Second-order bounds on the kinetic energy of HCS⁻

HCS⁻ lies in the yz plane, with z pointing from C to S and H on the +y side. It has C–H = 1.15 Å, C–S = 1.69 Å and ∠HCS = 105°. Ĥ is the Coulomb Hamiltonian of 12 electrons (12 more are frozen) in 9 orbitals: 6a′² 7a′² 8a′² 9a′² 2a″² 10a′² of Hartree–Fock (RHF) in aug-cc-pVDZ, and the 3 virtual combinations closest to the STO-3G space. Its rounded integrals define a finite-basis problem, not the continuum one. Energies are in Eh, with totals counted from E(RHF) = −435.911 Eh. The Fock levels are 6a′ −0.781 (54% on S), 7a′ −0.508 (41% on S), 8a′ −0.292 (43% on S), 9a′ −0.197 (53% on C), 2a″ −0.163 (76% on S), 10a′ −0.068 (62% on S), 3a″ 0.409 (76% on C), 11a′ 0.732 (51% on S) and 12a′ 0.803 (51% on C). Percentages are uncertified weights of orbitals on atoms and, below, of vectors in excitations i → a of the RHF determinant (only the largest are listed).

ψ is the lowest of 1316 ¹A′ states (in Cs), and A is the kinetic energy, ½Σp² over the 12 active electrons (in Eh). Operators are projected on these states. Enclose ⟨A⟩ in ψ with a width quadratic in the error of the trial states φ: the normalized Møller–Plesset wavefunctions through a given order. A sharp floor under the second level may be used. Bounds are rounded outwards. Widths are taken from the printed bounds; other table entries, intermediate steps and diagnostics use unrounded values.

As exceptions, shares of the width and ratios quoted in the text come from the printed numbers. The bound s on the sine of φ's angle to ψ is rounded up.

The one-electron matrix of A has the rounded eigenvalues 0.75, 1.13, 1.18, 1.56, 1.68, 2.21, 2.27, 2.47, 3.78. Filling the unrounded ones from either end with 6 pairs gives A₋ = 17 ≤ A ≤ A₊ = 28. The second ¹A′ level (78% 2a″ → 3a″), rounded down, is β = 0.226. A verified Cholesky factorization of Ĥ − β plus a rank-one term proves that only ψ lies below it (this step needs the whole matrix, and is not timed below). Let E and a be the means in φ, r = (Ĥ − E)φ, σ = ‖r‖ and f = (A − a)φ. By Temple and Eckart, the sine of φ's angle to ψ is at most s = σ/√(σ² + (β − E)²).

For x ⊥ φ, subtracting [Ĥ, |x⟩⟨φ| − |φ⟩⟨x|] from A leaves ⟨A⟩ unchanged since ψ is an eigenstate (the hypervirial theorem). In φ, the mean becomes a′ = a − 2⟨r, x⟩ and the spread ρ = ‖f − Kx‖, where K is Ĥ − E projected off φ. Splitting ψ along and across φ then puts ⟨A⟩ between a′ ∓ 2sρ + s²(A∓ − a′ ∓ 2σ‖x‖), and solving Kx ≈ f removes the term linear in s.

Order 4 has E = −0.0721 and σ = 0.01201, so s = 0.01201/√(0.01201² + 0.2981²) ≈ 0.0403. It has a = 18.5095, ‖f‖ = 1.409 and ⟨r, f⟩ = −0.00364. On f, K has mean 0.96712 and root mean square 1.0368, so the best multiple is x = (0.96712/1.0368²) f = 0.900 f, with ρ = 1.409×√(1 − (0.96712/1.0368)²) ≈ 0.508. With x minimizing ρ among m vectors f, Kf, …:
m | ms | ρ | ‖x‖ | a′ | 2sρ | lower | upper
0 | – | 1.41 | 0 | 18.5095 | 0.113 | 18.39 | 18.64
1 | 9 | 0.508 | 1.27 | 18.5161 | 0.0409 | 18.472 | 18.573
2 | 32 | 0.224 | 1.58 | 18.5169 | 0.0180 | 18.496 | 18.551
4 | 53 | 0.106 | 1.70 | 18.5166 | 0.00850 | 18.505 | 18.541
8 | 85 | 0.0288 | 1.78 | 18.5159 | 0.00232 | 18.511 | 18.534
16 | 130 | 0.000781 | 1.79 | 18.5154 | 6.28×10⁻⁵ | 18.512 | 18.531
32 | 210 | 5.80×10⁻⁷ | 1.79 | 18.5154 | 4.67×10⁻⁸ | 18.512 | 18.531

At m = 16 the bounds are 18.5154 − 6.28×10⁻⁵ − 0.00162×(1.52 + 0.043) and 18.5154 + 6.28×10⁻⁵ + 0.00162×(9.48 + 0.043). The two terms in ρ are then 0.66% of the width, against 90% at m = 0. The last x is 27% 2a″ → 3a″, 13% 7a′ → 11a′ and 13% 7a′ → 12a′, and its largest contributions to a′ − a are 0.0021 (9a′ → 11a′), −0.0013 (2a″ → 3a″) and 0.00070 (10a′ → 11a′).

Diagonalization gives 18.51587, from which these errors are counted. Each row uses the first m within 15% of its best width (before clipping to A's range), and the last column divides its width by 0.0905, the distance from RHF's 18.4254 to the uncertified true 18.5159 (A₋ or A₊ marks a bound no better than that):
φ | dimension | σ | s | error of a | of the last a′ | width at m = 0 | m used | lower | upper | relative width
RHF | 1 | 0.321 | 0.818 | −0.090 | −0.19 | 11 | 1 | A₋ | 27 | 110
order 1 | 106 | 0.117 | 0.377 | −0.020 | −0.031 | 3.7 | 4 | 18.1 | 20.1 | 22
order 2 | 891 | 0.0500 | 0.167 | −0.029 | −0.0067 | 1.4 | 8 | 18.45 | 18.80 | 3.9
order 3 | 1316 | 0.0237 | 0.0793 | −0.0087 | −0.0018 | 0.52 | 8 | 18.500 | 18.581 | 0.90
order 4 | 1316 | 0.0120 | 0.0403 | −0.0063 | −0.00046 | 0.25 | 16 | 18.512 | 18.531 | 0.21
order 6 | 1316 | 0.00363 | 0.0122 | −0.0014 | −3.1×10⁻⁵ | 0.072 | 16 | 18.5155 | 18.5173 | 0.020
order 8 | 1316 | 0.00148 | 0.00497 | −0.00032 | −2.4×10⁻⁶ | 0.029 | 16 | 18.51582 | 18.51612 | 0.0033

From order 1 to order 8, s falls 76-fold, the plain width 130-fold and the corrected one 6700-fold. The RHF value, 18.425401, is first excluded by order 2, and order 8 proves that correlation in this space raises ⟨A⟩ by 0.09041 to 0.09072 Eh. Of the uncertified shift, 0.090, changes of occupation (chiefly 8a′ −0.021, 2a″ −0.048, 3a″ +0.064, 11a′ +0.031 and 12a′ +0.026) supply 0.123. The other −0.033 is off-diagonal, A_pq times the density matrix, with its largest terms from 2a″–3a″ (2×0.436×(−0.0967) ≈ −0.084) and 9a′–11a′ (2×0.338×0.0295 ≈ 0.020).

Changing ∠HCS from 105°, with new orbitals, order 8 gives:
∠HCS | RHF | range | s | m | ρ | a′ | lower | upper
90° | 18.476 | [17, 27.9] | 0.0024 | 16 | 0.00049 | 18.565559 | 18.565547 | 18.565613
120° | 18.378 | [16.9, 28.1] | 0.0097 | 16 | 0.00087 | 18.4688 | 18.4686 | 18.4698
140° | 18.303 | [16.9, 28.1] | 0.015 | 16 | 0.0017 | 18.3901 | 18.3897 | 18.3923
160° | 18.207 | [16.8, 28.2] | 0.014 | 16 | 0.0029 | 18.2776 | 18.2772 | 18.2796

So ⟨A⟩ falls at each step from 90° to 160°.